Relaxation rate of a facilitated spin chain with additive rates

In equilibrium the sites of an infinite chain independently hold 0 or 1, with probabilities 2/3 and 1/3. Site i is redrawn at a rate equal to the number of the sets {i + 3}, {i − 1, i + 1} and {i + 1, i + 2} that hold only 1's. Bound the generator's gap Δ.

All bounds are rounded outwards (lower ones down, upper ones up).

Minus the generator is H = Σhᵢ, where hᵢ = g(1 − average over site i), and the rate g depends on the context, which is written with a dot for that site. A site with 111 on its right is always mobile, so that string can spread to free any site, and only constants are invariant.

On 2 free sites (in parentheses) between fixed ones, the slowest blocks of H are
0(00,01)001 (and 5 more with this spectrum): [[1,−1], [−2,2]]/3, eigenvalues 0, 1
0(00,01,10,11)011: [[2,−1,−1,0], [−2,3,0,−1], [−2,0,3,−1], [0,−2,−2,4]]/3, eigenvalues 0, 1 (×2), 2
0(00,01,10,11)101: [[1,−1,0,0], [−2,3,0,−1], [0,0,2,−2], [0,−2,−4,6]]/3, characteristic polynomial x(9x³ − 36x² + 35x − 6), eigenvalues 0, 0.217, 1.18, 2.61
0(01,10,11)100: [[1,0,−1], [0,1,−1], [−2,−2,4]]/3, eigenvalues 0, 1/3, 5/3
1(00,01,10,11)001: [[1,−1,0,0], [−2,3,0,−1], [0,0,1,−1], [0,−2,−2,4]]/3, characteristic polynomial x(x − 1)(3x² − 6x + 1), eigenvalues 0, (3 − √6)/3, 1, (3 + √6)/3
1(00,01,10,11)101: [[1,−1,0,0], [−2,4,0,−2], [0,0,2,−2], [0,−4,−4,8]]/3, characteristic polynomial x(9x³ − 45x² + 52x − 12), eigenvalues 0, 0.308, 1.26, 3.43
1(01,10,11)100: [[2,0,−2], [0,1,−1], [−4,−2,6]]/3, characteristic polynomial x(9x² − 27x + 10), eigenvalues 0, (9 − √41)/6, (9 + √41)/6

On 3 free sites, the slowest blocks of H are
0(000,001,010,011,100,101,110,111)011: [[2,−1,−1,0,0,0,0,0], [−2,3,0,−1,0,0,0,0], [−2,0,3,−1,0,0,0,0], [0,−2,−2,5,0,0,0,−1], [0,0,0,0,2,−1,−1,0], [0,0,0,0,−2,4,0,−2], [0,0,0,0,−2,0,3,−1], [0,0,0,−2,0,−4,−2,8]]/3, characteristic polynomial x(x − 1)²(81x⁵ − 648x⁴ + 1827x³ − 2190x² + 998x − 60), eigenvalues 0, 0.0704, 1 (×2), 1.14, 1.29, …
0(010,011,100,101,110,111)001: [[1,−1,0,0,0,0], [−2,3,0,0,0,−1], [0,0,1,−1,0,0], [0,0,−2,3,0,−1], [0,0,0,0,1,−1], [0,−2,0,−2,−2,6]]/3, characteristic polynomial x(x − 1)(9x² − 12x + 1)(9x² − 24x + 5), eigenvalues 0, (2 − √3)/3, (4 − √11)/3, 1, (2 + √3)/3, …
1(010,011,100,101,110,111)001: [[2,−1,0,0,−1,0], [−2,4,0,0,0,−2], [0,0,1,−1,0,0], [0,0,−2,3,0,−1], [−2,0,0,0,3,−1], [0,−4,0,−2,−2,8]]/3, characteristic polynomial x(x − 1)(81x⁴ − 486x³ + 873x² − 528x + 50), eigenvalues 0, 0.115, 1, 1.15, 1.39, …

Upper bounds. A test function Σₓe^(ikx)uₓ gives Δ ≤ f/S, its Dirichlet form over its variance, per site. Below, [w] is 1 where the string w occurs and 0 elsewhere. For u = [000000] at k = 0, f sums probability × rate × |change|² over one direction of each move that contributes: 00000(1→0)001 128/19683 × 2/3 × 9; 00000(1→0)011 64/19683 × 2/3 × 4; 00000(1→0)101 64/19683 × 2/3 × 1; 00000(1→0)110 64/19683 × 2/3 × 1; 00000(1→0)111 32/19683 × 4/3 × 1; 10000(1→0)001 64/19683 × 2/3 × 4; 10000(1→0)011 32/19683 × 2/3 × 1; 1000(1→0)001 32/6561 × 2/3 × 1. S is the Fourier sum of the covariances at all distances, and both come from unrounded values. The best few distinct bounds from each length of string, with k the best multiple of π/2 or π/3 for each u:
u | mean | covariance at distance 0, 1, … | k | S | f | Δ ≤
[0] | 2/3 | 2/9 | 0 | 2/9 | 10/81 | 5/9
[00] | 4/9 | 20/81, 8/81 | 0 | 4/9 | 44/243 | 11/27
[10] | 2/9 | 14/81, −4/81 | π | 22/81 | 34/243 | 17/33
[000] | 8/27 | 152/729, 80/729, 32/729 | 0 | 376/729 | 496/2187 | 62/141
[100] | 4/27 | 92/729, −16/729, −16/729 | π/2 | 124/729 | 188/2187 | 47/93
[0000] | 16/81 | 1040/6561, 608/6561, 320/6561, 128/6561 | 0 | 3152/6561 | 992/6561 | 62/197
[00000] | 32/243 | 0.114, 0.0704, 0.0412, 0.0217, … | 0 | 7840/19683 | 1984/19683 | 62/245
[000000] | 64/729 | 0.0801, 0.0508, 0.0313, 0.0183, … | 0 | 0.308 | 0.0672 | 0.219
Optimizing u on 2, 3, 7, 9 sites (2, 4, 64, 256 parameters, 0.2 s) gives Δ ≤ 0.406, 0.396, 0.0954, 0.0802 at k = 0.

Lower bounds. Let εₘ be the least nonzero level of m consecutive terms with the worst fixed boundary. Terms more than 3 apart commute, so their products are ≥ 0, and ‖h‖ ≤ 3. Squaring the block and adding its translates, as Knabe did, then gives Δ ≥ (mεₘ − 3² × 3)/(m − 3), which no length below makes positive. More flexibly, a semidefinite program makes Σᵢⱼhᵢhⱼ/(m − |i − j|) − γΣhᵢ/m + Y⊗1 − 1⊗Y ≥ 0 on the block, where Y acts on the excited states of m − 1 terms, within each class of strings that they connect. Over all translates Y cancels and only distant products are missing, so H² ≥ γH and Δ ≥ γ.
m | largest matrix | εₘ ≥ | that boundary | unknowns in Y | γ | seconds
4 | 16 | 0.0893 | 0…010 | 315 | fails (≈ −0.63) | 0.07
5 | 32 | 0.0651 | 1…001 | 1371 | fails (≈ −0.63) | 0.6
6 | 64 | 0.0471 | 0…001 | – | not run | 0.05
7 | 128 | 0.0471 | 0…010 | – | not run | 0.1
8 | 256 | 0.0387 | 1…001 | – | not run | 0.4

So Δ ≤ 0.0802, and none of these lower bounds is positive.